Lowest level of a polyomino of 17 squares with attractive walls

A B C D E ·
F G H I J K
L M N O P Q

In the union of these 17 unit squares, a particle has the energy ∫|∇ψ|² + ∮αψ², so that ∂ψ/∂n + αψ = 0 on the boundary. Here α = −1.5 on every wall. Bound the lowest eigenvalue λ, in the continuum. Also bound s = ∫ψ² over the walls with α = −1.5, for the normalized ground state.

Bounds are rounded outwards (lower ones down, upper ones up). Gaps and the bounds on s come from the printed numbers.

A constant ψ gives λ ≤ (−1.5×18)/17 = −27/17. Along a straight run of squares, the energy per unit probability is at least the lowest level of an interval with the same length and end coefficients.

direction | runs | length | α at the ends | level ≥
along x | ABCDE | 5 | −1.5, −1.5 | −2.2550
along x | FGHIJK, LMNOPQ | 6 | −1.5, −1.5 | −2.2512
along y | AFL, BGM, CHN, DIO, EJP | 3 | −1.5, −1.5 | −2.3431
along y | KQ | 2 | −1.5, −1.5 | −2.6303

No square's two runs are cheaper than K's, so slicing gives λ ≥ −4.8815.

From above, try a piecewise bilinear ψ with these corner values:

 0  0  0  0  1  5  ·
 0  0  0  0  0  2 13
 0  0  0  0  0  1  5
 0  0  0  0  1  3 15

Summed over A to Q, ∫|∇ψ|² = (0 + 0 + 0 + 4 + 82 + 0 + 0 + 0 + 0 + 16 + 508 + 0 + 0 + 0 + 4 + 28 + 664)/6 = 653/3 and ∫ψ² = (0 + 0 + 0 + 4 + 184 + 0 + 0 + 0 + 0 + 28 + 1234 + 0 + 0 + 0 + 4 + 70 + 1612)/36 = 784/9. The integral of ψ² is 1147/3 where α = −1.5. So λ ≤ −915/224 ≤ −4.084.

Hersch's method gives each shared edge its own number p, and adds p∫ψ² over that edge to the energy on one side and −p∫ψ² on the other, which changes nothing in total. Each square then separates into intervals with these Robin coefficients at their ends (α at walls), and λ is at least the lowest square's level. The table gives each interval's two coefficients and its ground state, with rounded constants and coordinates measured within the square, and adds up the exact levels, each rounded down.

square | x ends: ground state | y ends: ground state | level ≥
A | (−1.5, 0.37): cosh(1.58(1−x) + 0.24) | (1, −1.5): cosh(1.53y + 0.78) | −2.4995 − 2.3402 = −4.8397
B | (−0.37, −1.38): cosh(1.58x − 0.24) | (1.02, −1.5): cosh(1.53y + 0.81) | −2.5018 − 2.3361 = −4.8379
C | (1.38, −1.57): cosh(1.58x + 1.3) | (1.02, −1.5): cosh(1.53y + 0.81) | −2.4933 − 2.3361 = −4.8294
D | (1.57, −1.57): exp(1.57x) | (0.89, −1.5): cosh(1.54y + 0.66) | −2.4649 − 2.3637 = −4.8286
E | (1.57, −1.5): sinh(1.50x + 1.9) | (0.08, −1.5): cosh(1.61y + 0.050) | −2.2392 − 2.5990 = −4.8382
F | (−1.5, 0.38): cosh(1.58(1−x) + 0.25) | (−0.97, −1): cosh(1.53y − 0.75) | −2.4965 − 2.3405 = −4.8370
G | (−0.38, −1.37): cosh(1.58x − 0.25) | (−0.95, −1.02): cosh(1.53y − 0.73) | −2.4839 − 2.3425 = −4.8264
H | (1.37, −1.57): cosh(1.58x + 1.3) | (−0.94, −1.02): cosh(1.53y − 0.72) | −2.4949 − 2.3292 = −4.8241
I | (1.57, −1.69): cosh(1.69x + 1.6) | (−0.8, −0.89): cosh(1.40y − 0.65) | −2.8709 − 1.9607 = −4.8316
J | (1.69, −2.18): cosh(2.19x + 1.0) | (0.03, −0.08): cosh(0.231y + 0.13) | −4.7833 − 0.0533 = −4.8366
K | (2.18, −1.5): sinh(1.47x + 0.82) | (−0.12, −1.5): cosh(1.64y − 0.073) | −2.1592 − 2.6812 = −4.8404
L | (−1.5, 0.4): cosh(1.58(1−x) + 0.26) | (−1.5, 0.97): cosh(1.53(1−y) + 0.75) | −2.4904 − 2.3465 = −4.8369
M | (−0.4, −1.36): cosh(1.57x − 0.26) | (−1.5, 0.95): cosh(1.53(1−y) + 0.72) | −2.4727 − 2.3507 = −4.8234
N | (1.36, −1.56): cosh(1.57x + 1.3) | (−1.5, 0.94): cosh(1.53(1−y) + 0.71) | −2.4640 − 2.3529 = −4.8169
O | (1.56, −1.56): exp(1.56x) | (−1.5, 0.8): cosh(1.54(1−y) + 0.57) | −2.4336 − 2.3841 = −4.8177
P | (1.56, −1.48): sinh(1.48x + 1.8) | (−1.5, −0.03): cosh(1.63(1−y) − 0.018) | −2.1778 − 2.6426 = −4.8204
Q | (1.48, −1.5): cosh(1.50x + 2.5) | (−1.5, 0.12): cosh(1.61(1−y) + 0.075) | −2.2532 − 2.5840 = −4.8372

Hence λ ≥ −4.8404, set by K. Subdividing tightens this. Each row below uses the optimal p on its grid for the lower bound, and Rayleigh–Ritz with piecewise biquadratic functions for the upper one. Graded parts grow as 1:3:5:… from both ends.

parts per side | numbers p | functions | lower | upper | gap/(−upper) | time
1 | 25 | 87 | −4.8380 | −4.8036 | 0.72% | 10 ms
2 equal | 118 | 309 | −4.8335 | −4.8268 | 0.14% | 20 ms
4 graded | 508 | 1161 | −4.8309 | −4.8291 | 0.037% | 60 ms
8 graded | 2104 | 4497 | −4.83007 | −4.82969 | 0.0079% | 0.2 s
16 graded | 8560 | 17697 | −4.829837 | −4.829748 | 0.0018% | 1.0 s

If α = −1.5 is changed to β, the old ground state shows that the new level is at most −4.829748 + (β + 1.5)s.

β | lower | upper | hence
−2.25 | −10.310 | −10.309 | s ≤ 7.31
−1.65 | −5.7486 | −5.7484 | s ≤ 6.13
−1.35 | −3.9963 | −3.9960 | s ≥ 5.55
−0.75 | −1.4681 | −1.4680 | s ≥ 4.48

The best biquadratic trial state has s = 5.84, with 50.0% along the right of KQ, 25.8% along the bottom of LMNOPQ, 19.0% along the top of K, 2.7% along the right of E and 2.5% along the other two.